The spin of four strongly repelling electrons on a seven-site cluster with 11 bonds

The seven sites have one orbital each, and the 11 bonds are 1–2–…–7, 1–7, 2–6, 2–7, 3–7 and 4–6. The Hamiltonian is H = −t Σ hᵢⱼ + U Σ nᵢ↑nᵢ↓, where hᵢⱼ = Σσ (c†ᵢσ cⱼσ + h.c.) hops along a bond. Here t = 1, so energies are in units of t.

This finite Hubbard model holds four electrons, and E(S) is its lowest energy with total spin S. Which spin does the ground state have at large U, and from which U on can that be proved?

Each U that suffices for the proof is rounded up, as are bounds marked ≤. Ratios come from the printed numbers.

The one-electron levels are −3.33939, −1.51394, −0.26707, 0.50975, 1, 1.21084 and 2.39981. The fully polarized state fills the lowest four, for an energy of −4.6107 at any U. Let T be the hopping, P project on states with no doubly occupied site, and Q = 1 − P. At U = ∞ only PTP is left.

S | multiplets in P | in Q | lowest of T | lowest of PTP
0 | 70 | 126 | −9.7067 | −5.8639
1 | 105 | 105 | −8.4598 | −5.6629
2 | 35 | 0 | −4.6107 | −4.6107

The singlet wins at U = ∞, and since that state feels no repulsion, its energy E* ≈ −5.8639 is an upper bound at every U. For another spin, let γ be the height of PTP above E*, and κ the depth of T below E*, so that Q(H − E*)Q ≥ U − κ. With B = QTP, the Schur complement shows that this spin lies above E* once U > κ + ‖B(PTP − E*)⁻¹B†‖, and more crudely once U > κ + ‖B‖²/γ. For S = 1 the crude value is about 2.5959 + 16.303/0.2010. Keeping all of QHQ gives the exact U at which the spin passes E*. Each value is rounded up and verified (0.03 s in all), and covers every larger U. S = 2 has no states in Q, and stays above E*.

S | κ | γ | ‖B‖² | U that suffices: crude | with the resolvent | with all of QHQ
1 | 2.5959 | 0.2010 | 16.303 | 83.8 | 65.3 | 59.6

So the ground state is a singlet for every U ≥ 59.6. The crude test asks for 1.41 times that, and the resolvent for 1.10 times. The singlet's own energy is lower at finite U, and an upper bound found at one U holds for all smaller U. Using it in place of E* extends the proof a step at a time.

from U | E(0) ≤ | first other spin to reach it | proved down to U
59.6 | −6.1300 | 1 | 24.1
24.1 | −6.4838 | 1 | 12.3
12.3 | −6.9580 | 1 | 6.37
6.37 | −7.5977 | 1 | 2.69
2.69 | −8.4743 | none | 0

Together these prove S = 0 for all U ≥ 0. Uncertified values of E(S) − E*, for the spins that depend on U, are:

U | S = 0 | S = 1
2 | −2.861 | −1.912
5 | −1.990 | −1.282
10 | −1.280 | −0.758
20 | −0.731 | −0.348
50 | −0.315 | −0.036
100 | −0.161 | 0.079
200 | −0.081 | 0.140

Other electron numbers N < 7 go the same way.

N | E* | other S | κ | γ | ‖B‖² | U with the resolvent | with all of QHQ
2 | −5.5151 (S = 0) | 1 | −0.6618 | 0.6618 | 0.00 | 0 | 0
3 | −6.1106 (S = 1/2) | 3/2 | −0.9902 | 0.9902 | 0.00 | 0 | 0
5 | −4.7800 (S = 1/2) | 3/2 | 3.1700 | 0.4147 | 16.10 | 36 | 30.7
5 | the same | 5/2 | −1.1694 | 1.1694 | 0.00 | 0 | 0
6 | −2.9579 (S = 1) | 0 | 7.2829 | 0.0749 | 23.95 | 262 | 254
6 | the same | 2 | 3.9921 | 0.1699 | 15.03 | 84.3 | 79
6 | the same | 3 | −0.5581 | 0.5581 | 0.00 | 0 | 0